²⁵Na in the d5/2–s1/2–d3/2 shell model with a surface delta force

²⁵Na is modelled as three protons and six neutrons outside an inert ¹⁶O core, in the finite basis of the orbits 0d5/2, 1s1/2 and 0d3/2 at ε = 0, 0.9 and 5.1 MeV. They interact only through the surface delta force −4πA δ(Ω₁₂), with all radial integrals set to 1 and A = 0.5 MeV for pairs of isospin 0 and 0.7 MeV for isospin 1. Bound the ground-state energy E, the lowest of 23,558 levels.

After allowing for any numerical error, bounds are rounded outwards (lower ones down, upper ones up). Gaps come from the printed numbers, and each set of other percentages is rounded to sum to 100%, counting any unlisted rest.

Diagonal elements of the interaction V, in MeV:
d5/2–d5/2, J = 0…5: −2.10, −0.81, −0.48, −0.46, −0.20, −0.71
d5/2–s1/2, J = 2, 3: −0.40, −1.00 (T = 0) and −0.84, 0 (T = 1)
d5/2–d3/2, J = 1…4: −1.80, −0.71, −0.37, −0.71 (T = 0) and 0, −0.24, 0, −0.80 (T = 1)
s1/2–s1/2, J = 0, 1: −0.70, −0.50
s1/2–d3/2, J = 1, 2: −1.00, −0.60 (T = 0) and 0, −0.56 (T = 1)
d3/2–d3/2, J = 0…3: −1.40, −0.60, −0.28, −0.60
Between J = 0 pairs in d5/2, s1/2, d3/2, V ≈ [−2.10, −1.21, −1.71; −1.21, −0.70, −0.99; −1.71, −0.99, −1.40].

Average over all determinants of protons (d5/2)³, neutrons (d5/2)⁶. Pair counts times means of the unrounded V, isospin 0 then 1, are 10.5·(−0.642857) + 25.5·(−0.420000) for d5/2–d5/2. With Σε = 0, this centroid gives E ≤ −17.45.

H is the sum over 36 pairs of V + (ε₁ + ε₂)/8, whose lowest eigenvalues, with their (J, T), are at least −3.810 (0, 1), −2.577 (1, 0), −2.041 (2, 1) and −1.567 (3, 0). So E ≥ 36·(−3.810) ≥ −137.16. By Sasaki's bound one pair state holds at most (9 − 1)/2 = 4 pairs, so filling the multiplets gives E ≥ 12·(−3.810) + 12·(−2.577) + 12·(−2.041) ≥ −101.14.

Minimizing ⟨H⟩ over two-body density matrices that obey necessary conditions gives a lower bound. Coupled to good angular momentum, the matrix has 63 entries, with ⟨T²⟩ ≥ 15/4. D, Q and G require ⟨O†O⟩ ≥ 0 for O = aa, a†a† and a†a, and T1 and T2 require ⟨O†O + OO†⟩ ≥ 0 for a†a†a† and a†a†a, in blocks labelled by the rank and isospin of O. Where a row's optimum clearly violates a block not yet imposed, one is named. The last row gives up isospin averaging, to fix exactly Z = 3 valence protons.
conditions | blocks, largest size | E ≥ | gap | violated eigenvalue | time
D | 10, 5 | −137.16 | 2142% | G(1, 0): −3.1 | 20 ms
DQ | 20, 5 | −137.16 | 2142% | G(1, 0): −3.1 | 40 ms
DG | 22, 8 | −30.09 | 137% | Q(3, 0): −0.028 | 60 ms
DQG | 32, 8 | −30.06 | 136% | T2(7/2, 1/2): −0.22 | 70 ms
+T1 | 45, 22 | −28.87 | 114% | T2(3/2, 1/2): −0.12 | 0.1 s
+T2 | 60, 66 | −26.48 | 69% | – | 0.6 s
+sharp Z | 64, 130 | −25.19 | 45% | – | 16 s
From above, Hartree–Fock (0.2 s) gives −20.19 and diagonalization (23,558 states, 2 s) gives −22.79. So −25.19 ≤ E ≤ −22.79 MeV, with the lower bound from the +sharp Z row, whose own certificate isn't printed. Gaps to that upper bound are shares of 5.34 MeV, the trial state's gain below the centroid.

In the trial state, the DQG certificate's squares make up its gap of 7.27 MeV (G 90%, D 7%, Q 3%). Of its 12 G blocks, these matter most. Listed, from unrounded values, are the lowest eigenvalue at the DQ optimum, the MeV lost if the block is dropped, its squares' value in the trial state, and the main transitions in its leading square.
block | eigenvalue | loss | value | transitions
(1, 0) | −3.14 | 9.2 | 0.67 | 44% d3/2→d5/2, 37% d3/2→d3/2, 11% s1/2→s1/2
(3, 0) | −3.14 | 5.1 | 1.00 | 27% d5/2→s1/2, 26% s1/2→d5/2, 24% d3/2→d5/2
(1, 1) | −0.75 | 1.8 | 1.19 | 56% d3/2→d5/2, 20% d5/2→d5/2, 10% d3/2→d3/2
(2, 1) | −0.71 | 1.4 | 1.30 | 39% d3/2→s1/2, 21% d3/2→d5/2, 21% s1/2→d5/2
(2, 0) | −2.97 | 1.2 | 0.42 | 39% d3/2→s1/2, 35% d3/2→d5/2, 11% s1/2→d3/2
(3, 1) | −0.75 | 0.49 | 1.50 | 30% d3/2→d5/2, 24% d5/2→d5/2, 23% s1/2→d5/2
(5, 0) | −3.14 | 0.16 | 0.29 | 100% d5/2→d5/2
(4, 0) | −2.34 | 0.13 | 0.18 | 84% d3/2→d5/2, 16% d5/2→d3/2

The orbits' occupations (uncertified), and the number of pairs in the fullest J = 0 isotriplet, with I the total spin:
optimum | d5/2 | s1/2 | d3/2 | pairs | ⟨I²⟩
DQ | 5.38 | 1.60 | 2.02 | 36.00 | −391.1
DQG | 6.29 | 1.92 | 0.79 | 2.94 | 0.02
+T1 | 6.39 | 1.74 | 0.88 | 3.28 | 0.007
+T2 | 6.79 | 1.63 | 0.58 | 2.42 | 0.7
Hartree–Fock | 7.23 | 1.61 | 0.16 | 1.38 | 15.2
diagonalization | 7.20 | 1.44 | 0.36 | 2.23 | 8.8

With ⟨H⟩ ≤ −22.78 (just above the upper bound) added, the last rung proves that the lowest state has, on average, 5.07 to 8.50 nucleons in d5/2, 0.21 to 3.28 in s1/2 and 0.00 to 1.66 in d3/2. So d5/2 holds at least 0.50 fewer than the 9 of simple filling.